An exciton screened by a two-dimensional electron gas in a magnetic field

Static Thomas–Fermi screening with length r₀ = 30 gives v = 1/r − ∫₀^∞ e^(−t) dt/√(r² + 900t²). In excitonic units the relative motion in the continuum plane has H = −½∇² + V, with V = −v + 0.125r² for equal masses and zero pseudomomentum in a field B = 1. Enclose E, the lowest level with angular momentum m = 0.

Bounds are rounded outwards (lower ones down, upper ones up), and coefficients so as to raise the parabola. Gaps and percentages come from the printed numbers.

Near 0, v ≈ 1/r − (1/30) ln(33.69/r), and far out v ≈ 900/r³ − 7290000/r⁵. Since V ≥ −1/r, the Coulomb level with no nodes, n = 1/2, gives E ≥ −1²/(2·0.5²) = −2. V is concave in r², so it lies below the parabola −1.604 + 0.8892r² that touches at r = 0.86. Its frequency is ω = √1.7784, so E ≤ −1.604 + ω ≤ −0.27.

The positive function ψ = (r + 28)^(21) exp(−2.75r) has
  Hψ/ψ = V − 3.78125 + 1/r + 58.125/(r + 28) − 210/(r + 28)².
Interval arithmetic shows that this exceeds −1.84 everywhere, so by Barta's theorem E does too.
Some values, each from the unrounded v:
r | r·v | V | parabola | Hψ/ψ
0.01 | 0.997 | −99.7 | −1.60 | −1.70
0.05 | 0.989 | −19.8 | −1.60 | −1.76
0.1 | 0.981 | −9.80 | −1.60 | −1.78
0.2 | 0.966 | −4.82 | −1.57 | −1.81
0.4 | 0.941 | −2.33 | −1.46 | −1.83
0.5 | 0.930 | −1.83 | −1.38 | −1.83
0.7 | 0.909 | −1.24 | −1.17 | −1.82
1 | 0.882 | −0.757 | −0.715 | −1.78
2 | 0.808 | 0.0962 | 1.95 | −1.48

Temple's E ≥ ⟨H⟩ − variance/(ρ − ⟨H⟩) needs a floor ρ under all but one level of m = 0. Counting nodes in a staircase below V gives ρ = 0.56. The trial φ = (1 − 0.2r)exp(−1.8r) has Hφ = (−1.96 + 0.324r)exp(−1.8r) + (V + 1/r)φ, so ⟨H⟩ ≈ 2.047 − 3.896 + 0.045 = −1.804, the first term being kinetic, with variance 9.43e-4. Subtracting 9.43e-4/2.36 gives E ≥ −1.805.

Lehmann's and Ritz's bounds from (1 + (α − 2)r)exp(−αr), with a geometric sequence of α chosen afresh in each row. The moments (uncertified) are Ritz's, and the variance is that of the mixture with the highest Temple bound. Gaps are relative to the last ⟨v⟩.
functions | first α | ratio | ⟨r⟩ | ⟨v⟩ | variance | lower | upper | gap/⟨v⟩ | seconds, given the α
1 | 1.8 | – | 0.491 | 3.90 | 9.4e-4 | −1.80470 | −1.80429 | 1.1e-4 | 0.05
2 | 1.7 | 1.2 | 0.487 | 3.92 | 0.0040 | −1.80462 | −1.80444 | 4.6e-5 | 0.03
3 | 2 | 1.2 | 0.487 | 3.90 | 1.9e-4 | −1.804524 | −1.804509 | 3.8e-6 | 0.03
5 | 2 | 1.3 | 0.487 | 3.90 | 5.6e-5 | −1.8045175 | −1.8045140 | 9.0e-7 | 0.04
8 | 3 | 1.2 | 0.487 | 3.90 | 4.7e-6 | −1.80451528 | −1.80451482 | 1.2e-7 | 0.07

So −1.80451528 ≤ E ≤ −1.80451482. Half of the variance comes from r < 1.3 with one function, and from r < 1.9 with 8. Relative to ⟨v⟩, the earlier lower bounds fall short of the best upper one by 5.0% (Coulomb) and 0.91% (Barta).

Varying B:
B | parabola | lower | upper
0.35 | −0.365 | −1.8445 | −1.8444
0.7 | −0.322 | −1.8274 | −1.8273
1 | −0.27 | −1.8046 | −1.8045
1.4 | −0.186 | −1.7638 | −1.7637
2.8 | 0.193 | −1.5493 | −1.5492